Cutting a nine-site piece of the square lattice into fragments: lower bounds in the Hubbard model

The sites, with one orbital each, lie on a square grid:

 1   2   3
 4   5   6
 7   8   9

The 12 nearest-neighbour bonds are 1–2–3, 4–5–6, 7–8–9, 1–4, 2–5, 3–6, 4–7, 5–8 and 6–9. The Hamiltonian is H = −t Σ hᵢⱼ + U Σ nᵢ↑nᵢ↓, where hᵢⱼ = Σσ (c†ᵢσ cⱼσ + h.c.) hops along a bond. Here t = 1 and U = 6, so energies are in units of t.

We bound E₀, the lowest energy of this finite lattice model with nine electrons, using interacting pieces of at most six sites.

Bounds are rounded outwards (lower ones down, upper ones up), unless marked “about”. Gaps and percentages come from the printed numbers.

From above, the best determinant found gives −3.691 and a Lanczos vector of spin 1/2 over 15,876 determinants gives E₀ ≤ −4.385, with a hopping energy of −7.68. For a lower bound, put xᵢ = nᵢ − 1 and qᵢ = xᵢ²/2. Since Σxᵢ = 0, the on-site terms equal 6Σqᵢ. If H is cut into pieces, E₀ is at least the sum of their lowest eigenvalues, each taken over all electron numbers N and spins S (Anderson's bound).

Start with the stars (a site and its neighbours). Each term is shared equally among those of the nine pieces that contain it. Like pieces share a row.

piece | how many | N, S | energy ≥
−0.5(h₁₂ + h₂₃ + h₂₅) + 2(q₁ + q₃) + 1.5q₂ + 1.2q₅ | 4 | 4, 1 | −0.93111
−(1/2)(h₁₂ + h₁₄) + 2q₁ + (3/2)(q₂ + q₄) | 4 | 3, 1/2 | −0.68121
−0.5(h₂₅ + h₄₅ + h₅₆ + h₅₈) + 1.5(q₂ + q₄ + q₆ + q₈) + 1.2q₅ | 1 | 5, 3/2 | −1.23070

So E₀ ≥ −4×0.93111 − 4×0.68121 − 1.23070 = −7.67998. The pieces' ground states disagree: ⟨h₂₅⟩ is 0.90 in {2, 4, 5, 6, 8} but 1.14 in {1, 2, 3, 5} (the symmetry-averaged trial state has 0.53), and ⟨q₅⟩ is 0.081 in {1, 2, 3, 5} but 0.175 in {2, 4, 5, 6, 8} (the trial state has 0.070). Moving a little of a term to the piece where it contributes the higher energy raises the sum.

The next table tunes the shares, then adds a free-electron piece that spans the whole graph (its minimum is −Σ|one-electron levels|), and then lets overlapping pieces trade terms Sᵢ·Sⱼ, xᵢxⱼ and longer hops that cancel in the sum.

pieces | how many | sites in each | equal | tuned | free piece | trades | gap/hopping energy | seconds
bonds | 12 | 2 | −14.101 | −14.037 | −9.513 | −9.513 | 67% | 0.1
stars | 9 | 3–5 | −7.680 | −6.094 | −6.094 | −5.924 | 20% | 1
connected triples | 22 | 3 | −9.100 | −8.003 | −7.519 | −7.519 | 41% | 0.5
squares | 4 | 4 | −6.006 | −6.006 | −6.006 | −6.006 | 21% | 0.2
connected sets of four | 36 | 4 | −8.551 | −5.844 | −5.844 | −5.508 | 15% | 2.1
fused squares (joined in pairs where they share a bond) | 4 | 6 | −5.385 | −4.889 | −4.889 | −4.840 | 5.9% | 3.5

For the fused squares, the three steps remove 50%, 0% and 5% of the equal shares' gap. Without the free piece, the tuned bonds do worse than simply dropping U, which gives about −11.31.

Here is a whole certificate on the fused squares, with the shares from the column “trades” rounded. One piece is left with no terms. Copies are images under the symmetries of H. A piece's slack is its mean in the symmetry-averaged trial state less its bound.

piece | copies | N, S | energy ≥ | slack
−0.64(h₁₂ + h₂₃) − 0.36(h₁₄ + h₃₆) − 0.66h₂₅ − 0.17(h₄₅ + h₅₆) + 3(q₁ + q₃) + 5.74q₂ + 0.13(q₄ + q₆) + 1.5q₅ + 0.51(x₁x₂ + x₂x₃) − 0.51(x₁x₄ + x₃x₆) + 0.06x₂x₅ − 0.03(x₄x₅ + x₅x₆) + 0.13(S₁·S₂ + S₂·S₃) − 0.13(S₁·S₄ + S₃·S₆) + 0.18S₂·S₅ − 0.09(S₄·S₅ + S₅·S₆) | 4 | 6, 0 | −1.210 | 0.114

So E₀ ≥ −4×1.210 = −4.840. The best entry in the table of all the cuts gives −4.840 ≤ E₀ ≤ −4.385.